Ground state of 12 particles with the Coulomb repulsion 1/r in a hard-walled disc

12 identical classical particles are confined to the disc ρ ≤ 1 in 2 dimensions. Each of the 66 pairs adds v = 1/r, with r the straight-line distance. Enclose the lowest energy E₀ over all configurations.

Bounds, including the cost of any other n, are rounded outwards (lower ones down, upper ones up). Gaps come from the printed bounds.

The tangent in r² at r = 1.48 gives v ≥ 1.0135 − 0.15424r² (rounded outwards). All points lie in a ball of squared radius 1, so Σ_pairs r² ≤ 144, and E₀ ≥ 44.6. A regular 12-gon at ρ = 1 has the distances 0.518, 1, 1.414, 1.732, 1.932, 2. Unrounded, they give v = 1.9319, 1.0000, 0.70711, 0.57735, 0.51764, 0.50000, so E₀ ≤ 59.808.

The best of 600 numerical descents (11 mirror lines), with its particles grouped by ρ, and with distances and energies from the unrounded positions:
particles | ρ | azimuths φ (°) | nearest r | Σv within
1 | 0 | – | 1 | 0
11 | 1 | 0 33 65 98 131 164 196 229 262 295 327 | 0.563 | 48.5757
Pairs between rows add 11.0000. The total, verified and rounded up, gives E₀ ≤ 59.5757.

Let K(x, x′) = Σ_m K_m(ρ, ρ′) cos m(φ − φ′). If each K_m is a positive semidefinite form in a few functions of ρ, then Σ_ij K, with i = j included, is a sum of squares. Subtracting it and sharing the one-body terms among the pairs gives E₀ ≥ 66 min [v − 2K(x, x′) + W(x) + W(x′)] with W = −K(x, x)/11. With functions adapted to the trial configuration above, a semidefinite program picks K at sampled positions, and the minimum is then bounded rigorously on small cells that cover all positions. Its dual, the relaxed optimum, is a pair distribution that no configuration need have. The table gives its (uncertified) particle count and mean ρ in zones cut midway between the rows above, omitting zones with under 0.01 and merging neighbours whose means nearly coincide. Gaps are relative to 12a|v′(a)| = 21.3, with a = 0.563 the median nearest distance.
functions for m = 0, 1, … | relaxed optimum | lower bound | gap | seconds
3 1 1 1 | 12 at 1 | 54.23 | 25% | 4.0
4 2 1 1 1 1 | 12 at 1 | 57.89 | 7.9% | 3.9
5 3 3 2 2 1 1 1 | 12 at 1 | 59.321 | 1.2% | 4.3
6 5 4 4 3 3 2 2 2 1 1 1 | 1 at ≈0, 11 at 1 | 59.5732 | 0.012% | 4.4

A harmonic costs nothing on a thin ring where its own sum vanishes. On the trial's largest row, the unrounded angles give Σ_ij cos m(φ − φ′) = 0, 0, 0, 0, 0, 0, 0, 0, 0, 0, 121 for m = 1 to 11. Most of the best kernel's gap of 0.0025 is lost in passing from sampled positions to whole cells.

The number n of particles with ρ < 0.5 is 1 in the trial and 1 in the best kernel's relaxed optimum. Once n is fixed, pairs with two, one or no particles there can have separate minima. For n = 1 a new kernel gives 11 × 0.9112317 + 55 × 0.9009094 ≥ 59.5735. One more kernel is made for n = 0 and one for n = 2 to 12 together (14 s in all), and each n takes the best bound from any kernel, the earlier ones included:
n | E, at least
0 | 59.8014
1 | 59.5735
2 | 60.6672
3 | 61.9781
4 to 12 | 63.2827
Every ground state thus has n = 1, and any other n costs at least 0.22 more. In all, 59.5735 ≤ E₀ ≤ 59.5757, a gap of 0.010% against the tangent's 70%.